Certified correlations of a spin-½ Heisenberg strip with four sites, one square and one pendant spin per cell

Each cell n ∈ ℤ has spins aₙ, bₙ, cₙ and dₙ of length ½ (ħ = 1), and

H = Σₙ [0.25 (aₙ·bₙ + cₙ·dₙ) + aₙ·cₙ + cₙ·cₙ₊₁ + dₙ·aₙ₊₁].

Bound the mean of O = cₙ·cₙ₊₁, averaged over n, in every ground state, and then other correlations.

Bounds, including those on probabilities, are rounded outwards (lower ones down, upper ones up). Widths and probabilities come from the printed bounds.

The spectrum of O runs from −0.75 to 0.25. A matrix-product state of bond dimension χ = 48 has energy at most U = −1.3856 per cell. A ground state of H is a trial state for H + tΣₙO, so if that operator's energy is at least L(t), then t⟨O⟩ ≥ L(t) − U.

For t = −1, that operator is the sum of the translates of

K = 0.25 a₂·b₂ + a₂·c₂ + 0.25 c₁·d₁ + d₁·a₂.

The sectors of K begin at −1.152 for total spin ½, −0.990 for 3/2 and 0.625 for 5/2. So ⟨O⟩ ≤ (−1.152 + 1.3856)/(−1) ≤ −0.233.

Averaged over translations, any state's density matrix on the consecutive sites c₁, d₁, a₂, b₂, c₂, d₂, a₃, b₃, c₃, d₃, a₄ (written c₁…a₄) has equal marginals on its first and last seven spins. Minimizing the energy over all such matrices, at round values of t picked with hindsight from the optimization below, gives:

t | L(t) | ⟨O⟩
−2 | −1.174 | ≤ −0.105
−1 | −1.095 | ≤ −0.290
−0.5 | −1.241 | ≤ −0.289
1 | −1.879 | ≥ −0.494
2 | −2.350 | ≥ −0.483
5 | −3.812 | ≥ −0.486

With t optimized for each side, and shown rounded, the interval closes as follows. Each row rests on separate certificates, which are not printed. At infinite t, H drops out, which leaves a bound on O alone, such as an end of its spectrum. Widths are fractions of the operator's spectral range.

best cluster tried of each length, by L(0) | L(0) | best t (lower, upper) | ⟨O⟩ | width | time
c₁…c₂ | −1.700 | ∞, −1.2349 | −0.75 to −0.252 | 50% | 0.2 s
c₁…d₂ | −1.649 | ∞, −1.087 | −0.75 to −0.262 | 49% | 0.05 s
c₁…a₃ | −1.635 | ∞, −1.01 | −0.75 to −0.273 | 48% | 0.09 s
a₁…d₂ | −1.635 | ∞, −1.0181 | −0.75 to −0.277 | 47% | 0.1 s
c₁…c₃ | −1.442 | 2.7, −0.76 | −0.486 to −0.293 | 19% | 0.3 s
b₁…c₃ | −1.439 | 2.68, −0.75 | −0.485 to −0.298 | 19% | 0.7 s
c₁…a₄ | −1.436 | 2.39, −0.728 | −0.482 to −0.302 | 18% | 3 s

Without any U, c₁…a₄ allows −0.501 to 0.25; with U = −0.87499 (χ = 1), −0.501 to 0.130; with U = −1.248 (χ = 2), −0.501 to −0.157; with U = −1.371 (χ = 4), −0.487 to −0.283.

The same method bounds other means. The last two columns, from the density matrix that gives L(0) and from the trial state, are uncertified.

operator | spectral range | proved on c₁…a₄ | width | at L(0) | trial state
aₙ·bₙ | 1 | −0.395 to 0.089 | 48% | −0.166 | −0.180
aₙ·cₙ | 1 | −0.453 to −0.135 | 32% | −0.296 | −0.306
cₙ·dₙ | 1 | −0.351 to −0.067 | 28% | −0.210 | −0.208
cₙ·cₙ₊₁ | 1 | −0.482 to −0.302 | 18% | −0.417 | −0.366
dₙ·aₙ₊₁ | 1 | −0.722 to −0.473 | 25% | −0.629 | −0.617
bₙ·cₙ | 1 | −0.175 to 0.25 | 43% | 0.133 | 0.163
bₙ·dₙ | 1 | −0.417 to 0.164 | 58% | −0.155 | −0.145
cₙ·aₙ₊₁ | 1 | 0.060 to 0.225 | 17% | 0.161 | 0.160
dₙ·bₙ₊₁ | 1 | −0.122 to 0.245 | 37% | 0.145 | 0.162

These averages over n have consequences. The spins cₙ and cₙ₊₁ are entangled for at least some n, as −0.302 < −0.25, the limit for separable states, and form a singlet with mean probability 55.2 to 73.2%. The spins dₙ and aₙ₊₁ are entangled for at least some n, as −0.473 < −0.25, and form a singlet with mean probability 72.3 to 97.2%. The signs of ⟨aₙ·bₙ⟩, ⟨bₙ·cₙ⟩, ⟨bₙ·dₙ⟩ and ⟨dₙ·bₙ₊₁⟩ stay open.